Grand potential of free fermions on the edge-decorated honeycomb lattice at T = 1

The infinite edge-decorated honeycomb lattice has sites A to E in each cell (r₁,r₂). The bonds are A–B, A–C, A–E(0,−1), B–D(−1,0), C–D, D–E and their translates, where a bare letter means cell 0. Spinless fermions hop with the one-particle matrix h, whose elements are −1 on every bond, with site energies 0 on A, D and 2 on B, C, E measured from the chemical potential. With Boltzmann's constant 1, bound W = 3/5 − T ln 2 − Ω, where Ω is the grand potential per site.

Bounds are rounded outwards (lower ones down, upper ones up), and the gaps between them come from the printed numbers.

Over h's eigenvalues ε, Ω = ⟨ε⟩/2 − T⟨ln 2cosh(ε/2T)⟩. So W is the mean of g(x) = ln cosh((1/2)√x) over the spectrum of x = h². As a sum of T ln(1 + x/ν²) over Matsubara frequencies ν, g has derivatives of alternating sign. The largest absolute row sum of h is 4, so x ≤ 16.

Summing the squares in a row of hᵏ gives the diagonal of h²ᵏ.
At A and D, h²: 3×1² = 3; h⁴: 3² + 3×2² + 3×1² = 24; h⁶: 3×8² + 6² + 3×2² + 6×1² = 246; h⁸: 4×24² + 3×10² + 6×4² + 6×1² = 2706.
At B, C and E, h²: 2² + 2×1² = 6; h⁴: 6² + 2×2² + 4×1² = 48; h⁶: 16² + 2×8² + 4×4² + 4×1² = 452; h⁸: 48² + 2×24² + 4×17² + 4×4² + 8×1² = 4684.

For k = 0, 1, …, the moments mₖ = ⟨xᵏ⟩ begin 1, 24/5, 192/5, 1848/5, 19464/5, 215304/5, 2452848/5, 5699136. The means of (16 − x)xᵏ begin 56/5, 192/5, 1224/5, 10104/5, 19224, 992016/5.

A Gauss, Radau or Lobatto rule replaces the spectrum by a few weighted nodes with the same moments up to order K, fixing none, one or both ends of x's range as nodes. The others are the roots of a polynomial that is orthogonal under the weight which vanishes at those ends. The rule integrates a Hermite interpolant of g, whose remainder has one sign, so rules with a node at 0 give lower bounds and the others upper bounds.
K = 1: Lobatto gives (7/10) g(0) + (3/10) g(16), so W ≥ 0.397.
   Gauss gives g(24/5), so W ≤ 0.509.
K = 2: Radau gives (2/5) g(0) + (3/5) g(8), so W ≥ 0.467.
   Radau gives (49/55) g(24/7) + (6/55) g(16) ≈ 0.337 + 0.145, so W ≤ 0.482.
K = 3: Lobatto gives (11/34) g(0) + 0.62582 g(51/8) + (39/770) g(16) ≈ 0 + 0.40448 + 0.06711, so W ≥ 0.4715.
   Gauss, from the roots of 16x² − 193x + 312, gives 0.6499 g(1.923) + 0.3501 g(10.14) ≈ 0.1451 + 0.3290, so W ≤ 0.4741.
K = 4: Radau, from the roots of x² − 15x + 43, gives (47/215) g(0) + 0.53636 g((15 − √53)/2) + 0.245032 g((15 + √53)/2) ≈ 0 + 0.22548 + 0.24763, so W ≥ 0.47311.
   Radau, from the roots of 165x² − 1723x + 2301, gives 0.57882 g(1.5722) + 0.399585 g(8.87027) + 0.021599 g(16) ≈ 0.10700 + 0.33790 + 0.02862, so W ≤ 0.47352.
K = 5: Lobatto, from the roots of 59x² − 813x + 2078, gives 0.1954 g(0) + 0.515223 g(3.38991) + 0.28093966 g(10.389748) + 0.0084092 g(16) ≈ 0 + 0.1930427 + 0.2690165 + 0.0111422, so W ≥ 0.473201.
   Gauss, from the roots of 47x³ − 849x² + 3758x − 2808, gives 0.412342 g(0.934158) + 0.3946724 g(5.498765) + 0.1929855 g(11.63091) ≈ 0.0463840 + 0.2253018 + 0.2015835, so W ≤ 0.473270.
K = 6: Radau, from the roots of 117x³ − 2510x² + 15303x − 24041, gives 0.1550 g(0) + 0.4191222 g(2.429457) + 0.2682436 g(7.083661) + 0.15759082 g(11.939874) ≈ 0 + 0.1161606 + 0.1891443 + 0.1679359, so W ≥ 0.473240.
   Radau, from the roots of 52793x³ − 888216x² + 3537969x − 2241681, gives 0.3687392 g(0.778845) + 0.4061283 g(4.884836) + 0.2217692 g(11.16082) + 0.003363250 g(16) ≈ 0.0347910 + 0.2095662 + 0.2244394 + 0.0044563, so W ≤ 0.473253.

Gaps are relative to the last row's midpoint, W ≈ 0.473.
K | W ≥ | W ≤ | gap/W
6 | 0.473240 | 0.473253 | 0.0027%
7 | 0.4732441 | 0.4732465 | 0.00051%
8 | 0.47324550 | 0.47324595 | 9.5×10⁻⁵%
These rules and 20 exact moments took 0.1 s. The high-temperature series begins 3/5 − 1/5 + 77/600 − 13787/134400 ≈ 0.4258. Over a range of T, K = 8 gives:
T | W ≥ | W ≤
4 | 0.146994 | 0.146995
2 | 0.278354 | 0.278355
1 | 0.473245 | 0.473246
1/2 | 0.67322 | 0.67337
1/4 | 0.8125 | 0.8154

The derivatives of ½√x tanh(√x/2T) and of √x alternate too. At K = 8, the first gives the energy −0.1790850 ≤ ⟨H − μN⟩ ≤ −0.1790798 per site, hence for the entropy s = (⟨H − μN⟩ − Ω)/T, 0.3873076 ≤ s ≤ 0.3873134. The second gives −0.385 ≤ Ω ≤ −0.365 at T = 0.